Contact forces on a line: energy bounds for ABCD with masses 1 : 1 : 1 : 2

Particles on a continuous line, at zero total momentum, have H = Σpᵢ²/2mᵢ − Σgᵢⱼ δ(xᵢ − xⱼ), with ħ = 1, masses m_A = 1, m_B = 1, m_C = 1 and m_D = 2, and couplings g_AB = 2, g_AC = 1, g_AD = 3, g_BC = 1, g_BD = 3 and g_CD = −1. Bound the bottom E of the spectrum of ABCD, and test its stability.

Bounds given as decimals are rounded outwards (lower ones down, upper ones up), and decimal values of ε down. Percentages come from the printed numbers.

Pairs. If the kinetic energy is shared out as Σaᵢⱼpᵢⱼ², with pᵢⱼ conjugate to xᵢ − xⱼ, each attractive pair contributes at least −g²/4a. With μ the reduced mass, the naive a = 1/(6μ) drops the pairs' overall motion, and Hall and Post's a = (mᵢ + mⱼ)/(2μΣm) does not. Their optimized version also mixes spectators' momenta into each pᵢⱼ (particles are numbered alphabetically). Percentages are gaps to the best upper bound, relative to its size.
The attractive pairs AB, AC, AD, BC and BD get a = (1/3, 1/3, 1/4, 1/3, 1/4) and E ≥ −3 − 3/4 − 9 − 3/4 − 9 = −45/2 (139%), or a = (2/5, 2/5, 9/20, 2/5, 9/20) and E ≥ −5/2 − 5/8 − 5 − 5/8 − 5 = −55/4 (46%). With p₁₂ = (p₁ − p₂)/2, p₁₃ = (p₁ − p₃)/2 + (52/153)p₂ + (109/306)p₄, p₁₄ = (p₁ − p₄)/2 − (13/72)p₂ − (1/9)p₃, p₂₃ = (p₂ − p₃)/2 + (52/153)p₁ + (109/306)p₄ and p₂₄ = (p₂ − p₄)/2 − (13/72)p₁ − (1/9)p₃, the shares can be a = (0.45115, 0.39330, 0.57072, 0.39330, 0.57072), rounded down, and E ≥ −11.373 (21%).

Orderings. Cut space into the orderings of the particles, and split each contact's g into shares y and y′ for the two orderings that meet there. In one ordering, give the particles numbers u that step up by y from left to right. Completing the squares |∂ᵢΨ + 2mᵢuᵢΨ|², with Σmu shifted to 0, absorbs those shares and leaves the energy ε = −2[Σmu² − (Σmu)²/Σm], so E ≥ min ε. One choice is y = g/2. Another is Barta's, 2mᵢuᵢ = −∂ᵢ ln ψ for ψ = exp(−Σκᵢⱼ|xᵢ − xⱼ|) with κ = μg, and then ε is ψ's local energy. Mirror images are counted together.
Here κ = 1 (AB), 1/2 (AC), 2 (AD), 1/2 (BC), 2 (BD) and −2/3 (CD).
ordering | ε for y = g/2 | 2mu from ψ | its ε
ABCD | −12/5 | −7/2, −3/2, 5/3, 10/3 | −137/12
ABDC | −47/5 | −7/2, −3/2, 14/3, 1/3 | −51/4
ACBD | −53/5 | −7/2, 2/3, −1/2, 10/3 | −37/4
ACDB | −17/5 | −7/2, 2/3, −2/3, 7/2 | −151/12
ADBC | −77/5 | −7/2, 2/3, 5/2, 1/3 | −113/12
ADCB | −17/5 | −7/2, 2/3, −2/3, 7/2 | −151/12
BACD | −12/5 | −7/2, −3/2, 5/3, 10/3 | −137/12
BADC | −47/5 | −7/2, −3/2, 14/3, 1/3 | −51/4
BCAD | −53/5 | −7/2, 2/3, −1/2, 10/3 | −37/4
BDAC | −77/5 | −7/2, 2/3, 5/2, 1/3 | −113/12
CABD | −77/5 | −1/3, −5/2, −1/2, 10/3 | −73/12
CBAD | −77/5 | −1/3, −5/2, −1/2, 10/3 | −73/12
Halving is limited by ADBC, where u = (0, 3/2, 3, 7/2) and E ≥ −2[103/4 − (19/2)²/5] = −77/5 (64%). Barta's choice is limited by ABDC, and gives E ≥ −51/4 (36%).

Best shares. Maximizing min ε, with y + y′ ≥ g at each contact, is a convex problem, whose solution is rounded here. The last column compares its multipliers with the orderings' probabilities in the best one-term trial state, each rounded so that they add up to 1.
ordering | y | ε | probability
ABCD | 1, 1.56, −0.29 | −9.475 | 0.024 / 0.021
ABDC | 1, 1.54, −0.71 | −9.477 | 0.129 / 0.117
ACBD | 1.81, −0.56, 1.36 | −9.503 | 0.036 / 0.029
ACDB | 1.89, −0.5, 1.64 | −9.519 | 0.047 / 0.035
ADBC | 1.53, 1.46, −0.89 | −9.495 | 0.153 / 0.163
ADCB | 1.64, −0.5, 1.89 | −9.519 | 0.047 / 0.035
BACD | 1, 1.56, −0.29 | −9.475 | 0.024 / 0.021
BADC | 1, 1.54, −0.71 | −9.477 | 0.129 / 0.117
BCAD | 1.81, −0.56, 1.36 | −9.503 | 0.036 / 0.029
BDAC | 1.53, 1.46, −0.89 | −9.495 | 0.153 / 0.163
CABD | −0.81, 1, 1.47 | −9.491 | 0.111 / 0.135
CBAD | −0.81, 1, 1.47 | −9.491 | 0.111 / 0.135
So E ≥ −9.519, and with six decimals in y, E ≥ −9.492 (1.0%, 0.09 s).

Upper bounds. The state exp(−Σ c × gap between neighbours) is continuous if each rate c depends only on the two groups that the gap separates, and an ordering then has weight Π1/c, as does its mirror image.
Barta's ψ has c = 7/2 (A|BCD), 7/2 (B|ACD), 1/3 (C|ABD), 10/3 (D|ABC), 5 (AB|CD), 17/6 (AC|BD) and 17/6 (AD|BC), and the weighted mean of its ε gives E ≤ −8.993. Rates (3.3, 3.3, 0.71, 4, 4.6, 3.3, 3.3) give −9.333, and a sum of six such terms gives −9.395 (10 s).

Result. The same method bounds the fragments, whose energies are the break-up thresholds. For the whole cluster, −9.492 ≤ E ≤ −9.395. The thresholds obey E(ABD) ≥ −9.000, E(BC) + E(AD) ≥ −3.250, E(BD) + E(AC) ≥ −3.250 and E(ACD) ≥ −3.066, and the rest are no lower than the last, so ABCD is stable by at least 0.39.